A local energy with a node for a sech-type well on the line

(a) A particle on the line has H = −d²/dx² + V with V = 2 sech²x − 36 sech⁴x (ħ²/2m = 1). E₀ < E₁ < … are its levels among even states. Bound the excited level E₁.
(b) As in (a), with V = 2 sech²x − 60 sech⁴x.

Bounds are rounded outwards (lower ones down, upper ones up). Gaps and percentages come from the rounded numbers as printed.

(a) Put y = sech²x ∈ (0, 1], so that y′ = −2y tanh x, tanh²x = 1 − y and V = 2y − 36y².

Let ξ = P exp(−∫W dx) have one node in x > 0. States that vanish at ξ's node form a subspace of codimension one, on which Barta's argument works on each side, so E₁ ≥ inf U with U = Hξ/ξ = V + W′ − W² + (2WP′ − P″)/P. W is chosen to cancel the pole, and primes mean d/dx.

Take P = y − 11/12 and W = (54y/11) tanh x. Then
  2WP′ − P″ = −4y − 150y²/11 + 216y³/11 = (48y/11 + 216y²/11)(y − 11/12)
  V + W′ − W² = −86y/11 − 5490y²/121 + 2916y³/121
  U = −38y/11 − 3114y²/121 + 2916y³/121
  U + 877/121 = (y − 3/4)²(1260/121 + 2916y/121) + (673/484)(1 − y) ≥ 0
so E₁ ≥ −877/121 > −7.25.

Upper bound. The eigenvalues of H on any two-dimensional subspace, its Ritz values, lie above E₀ and E₁ in turn. Take φ = sech⁴x and the orthogonal χ = (y − 8/9)φ. Matrix elements are taken as (g, Hh) = ∫(g′h′ + Vgh). Averaging over the normalized φ², ⟨yⁿ⁺¹⟩/⟨yⁿ⟩ = 2(n + 4)/(2n + 9), so ⟨y⟩ = 8/9, ⟨y²⟩ = 80/99, ⟨y³⟩ = 320/429 and ⟨y⁴⟩ = 896/1287. Then
  (φ, Hφ) = ⟨16 − 14y − 36y²⟩ = 16 − 112/9 − 320/11 = −2528/99
  (φ, Hχ) = ⟨−128/9 + 328y/9 + 10y² − 36y³⟩ = −128/9 + 2624/81 + 800/99 − 3840/143 = −6944/11583
  (χ, Hχ) = ⟨1024/81 − 4352y/81 + 140y²/3 + 30y³ − 36y⁴⟩ = 1024/81 − 34816/729 + 11200/297 + 3200/143 − 3584/143 = −9536/104247
  ‖χ‖² = ⟨64/81 − 16y/9 + y²⟩ = 64/81 − 128/81 + 80/99 = 16/891
The Ritz values solve (E + 2528/99)(E + 596/117) = 3013696/150579, so E₀ ≤ −2190/143 − √((13154/1287)² + 3013696/150579) < −26.47 and E₁ ≤ −2190/143 + √((13154/1287)² + 3013696/150579) < −4.15.

So −7.25 ≤ E₁ ≤ −4.15, a gap of 14% of the spacing E₁ − E₀ (22.2). Numerically (uncertified) E₁ ≈ −4.305. On the same scale the lower bound misses it by 13%, and the upper by 0.70%.

(b) Put y = sech²x ∈ (0, 1], so that y′ = −2y tanh x, tanh²x = 1 − y and V = 2y − 60y².

Take P = y − 19/20 and W = (170y/19) tanh x. Then
  2WP′ − P″ = −4y − 566y²/19 + 680y³/19 = (80y/19 + 680y²/19)(y − 19/20)
  V + W′ − W² = −302y/19 − 40870y²/361 + 28900y³/361
  U = −222y/19 − 27950y²/361 + 28900y³/361
  U + 19 = 19 − 222y/19 − 27950y²/361 + 28900y³/361 = (28900/361)y(y − 3/4)² + (15400/361)(y − 2/3)² + 131/3249 + 709y/4332 ≥ 0
so E₁ ≥ −19.

Upper bound. Take φ = sech⁶x and the orthogonal χ = (y − 12/13)φ. Averaging over the normalized φ², ⟨yⁿ⁺¹⟩/⟨yⁿ⟩ = 2(n + 6)/(2n + 13), so ⟨y⟩ = 12/13, ⟨y²⟩ = 56/65, ⟨y³⟩ = 896/1105 and ⟨y⁴⟩ = 16128/20995. Then
  (φ, Hφ) = ⟨36 − 34y − 60y²⟩ = 36 − 408/13 − 672/13 = −612/13
  (φ, Hχ) = ⟨−432/13 + 1032y/13 + 122y²/13 − 60y³⟩ = −432/13 + 12384/169 + 6832/845 − 10752/221 = −7456/14365
  (χ, Hχ) = ⟨5184/169 − 19872y/169 + 16528y²/169 + 634y³/13 − 60y⁴⟩ = 5184/169 − 238464/2197 + 925568/10985 + 568064/14365 − 193536/4199 = −548928/3548155
  ‖χ‖² = ⟨144/169 − 24y/13 + y²⟩ = 144/169 − 288/169 + 56/65 = 8/845
The Ritz values solve (E + 612/13)(E + 68616/4199) = 6948992/244205, so E₀ ≤ −10242/323 − √((64530/4199)² + 6948992/244205) < −47.97 and E₁ ≤ −10242/323 + √((64530/4199)² + 6948992/244205) < −15.44.

So −19.00 ≤ E₁ ≤ −15.44, a gap of 11% of the spacing E₁ − E₀ (32.4). Numerically (uncertified) E₁ ≈ −15.558. On the same scale the lower bound misses it by 11%, and the upper by 0.36%.